Hydrogen in a hard sphere with a transverse electric field and a magnetic field

In atomic units and without spin, H = ½(p + A)² − 1/r + 0.05x, with A = 0.1(−y, x, 0), in the continuum ball r < 6, with ψ = 0 at its wall. Enclose E, the lowest level with even parity in z. Levels are counted within that sector.

Bounds are rounded outwards (lower ones and floors down, upper ones up). Gaps come from the printed numbers.

Split off U = 0.05x + 0.005(x² + y²), which is at least −0.3 in the ball. The rest, including 0.1L_z, separates, and local energies bound its first levels:
level | orbital (m) | at least | with U = −0.3
1 | 1s | −0.4993 | −0.7993
2 | 2p (−1) | −0.1556 | −0.4556
3 | 3d (−2) | −0.0197 | −0.3197
4 | 2s | 0.0127 | −0.2873
5 | 2p (1) | 0.0444 | −0.2556
6 | 4f (−3) | 0.1215 | −0.1785
7 | 3d (0) | 0.1803 | −0.1197
8 | 5g (−4) | 0.2875 | −0.0125

Try f = (6 − r)Y(0, 0), where Y(ℓ, m) are normalized spherical harmonics with Condon–Shortley signs.
  xY(0, 0) = r[−(√6/6)Y(1, 1) + (√6/6)Y(1, −1)], and ⟨r⟩ = 3.
  (x² + y²)Y(0, 0) = r²[(2/3)Y(0, 0) − (2√5/15)Y(2, 0)], and ⟨r²⟩ = 72/7.
With ⟨½p²⟩ = 5/36 and ⟨1/r⟩ = 5/12, E ≤ 5/36 − 5/12 + 6/175 ≤ −0.2434, and the variance is 0.1034. Temple's bound E ≥ ⟨H⟩ − variance/(ρ − ⟨H⟩) needs a floor ρ under level 2 but above ⟨H⟩, and −0.4556 is too low.

To raise it, replace U by sU − 0.3(1 − s), so that every level rises with s. A floor ρ for one level then stays valid at larger s. There, each negative root of (H − ρ)v = μ(H − ρ)²v in a basis gives a floor ρ + 1/μ for one of the levels below (Lehmann). With 455 polynomials, and each s chosen beforehand from their Ritz values:
s | floor used | new floors, from level 1 | seconds, given the matrices
0.3 | −0.0125 for level 8 | −0.7069, −0.3580, −0.2136, −0.1915, −0.1475, −0.0669, −0.0214 | 0.07
0.4 | −0.0214 for level 7 | −0.6763, −0.3274, −0.1795, −0.1612, −0.1104, −0.0301 | 0.07
0.55 | −0.0301 for level 6 | −0.6306, −0.2831, −0.1303, −0.1156, −0.0548 | 0.07
0.7 | −0.0548 for level 5 | −0.5851, −0.2404, −0.0840, −0.0687 | 0.08
1 | −0.0840 for level 3 | −0.4948, −0.1588 | 0.07
With ρ = −0.1588 as the floor for level 2, the single function f gives E ≥ −0.24349 − 0.1034/0.08469 ≥ −1.5. Four orthogonal functions, each normalized, do better:
function | row of H | row of H² | coefficient
(6 − r)Y(0, 0) | −0.2435, 0.2432, −0.0655, 0.0655 | 0.1627, −0.1046, −0.0049, −0.0082 | 5
(6 − r)(r − 3)Y(0, 0) | 0.2432, 0.0400, −0.0433, 0.0433 | −0.1046, 0.3351, −0.0403, 0.0316 | −1
r(6 − r)Y(1, 1) | −0.0655, −0.0433, 0.1600, 0 | −0.0049, −0.0403, 0.0949, −0.0075 | 1
r(6 − r)Y(1, −1) | 0.0655, 0.0433, 0, −0.0400 | −0.0082, 0.0316, −0.0075, 0.0709 | −1
That mixture has ⟨H⟩ ≈ −9.4963/28 ≈ −0.3392, ⟨H²⟩ ≈ 5.8062/28 ≈ 0.2074 and variance 0.0923, so −0.86 ≤ E ≤ −0.33.

Lehmann's lower bound is Temple's for the best mixture. Here it and Ritz's upper bound use polynomials in r, x, y and z that vanish at the wall, and Δ ≈ 0.336 is the distance to level 2.
degree | functions | Lehmann from −0.4556 | Lehmann from −0.1588 | Ritz | gap/Δ | seconds, given the matrices
1 | 1 | no bound | −1.5 | −0.2 | 3.9 | 0.003
2 | 4 | no bound | −0.85 | −0.38 | 1.4 | 0.003
3 | 10 | −10.2 | −0.72 | −0.46 | 0.77 | 0.004
4 | 20 | −1.46 | −0.572 | −0.490 | 0.24 | 0.004
5 | 35 | −0.61 | −0.505 | −0.494 | 0.033 | 0.004
7 | 84 | −0.49523 | −0.494802 | −0.494746 | 1.7e-4 | 0.008
9 | 165 | −0.49474882 | −0.49474797 | −0.49474785 | 3.6e-7 | 0.02

The best function has ⟨x⟩ ≈ −0.198 (f has 0) and ⟨x² + y²⟩ ≈ 1.94 (f has 6.86), and its largest weights are 0.9888 on Y(0, 0), 0.0077 on Y(1, −1), 0.0033 on Y(1, 1), 1.2e-4 on Y(2, −2) and 1.5e-5 on Y(2, 2) (uncertified).

Scaling the applied fields:
factor | steps in s | level 2's floor before | after | lower | upper
0.1 | 0 | −0.0956 | −0.0956 | −0.499232 | −0.499231
0.3 | 1 | −0.1756 | −0.1256 | −0.498868 | −0.498867
0.7 | 3 | −0.3356 | −0.1291 | −0.497052 | −0.497051
1 | 5 | −0.4556 | −0.1588 | −0.494748 | −0.494747
1.3 | 6 | −0.5756 | −0.1869 | −0.491654 | −0.491653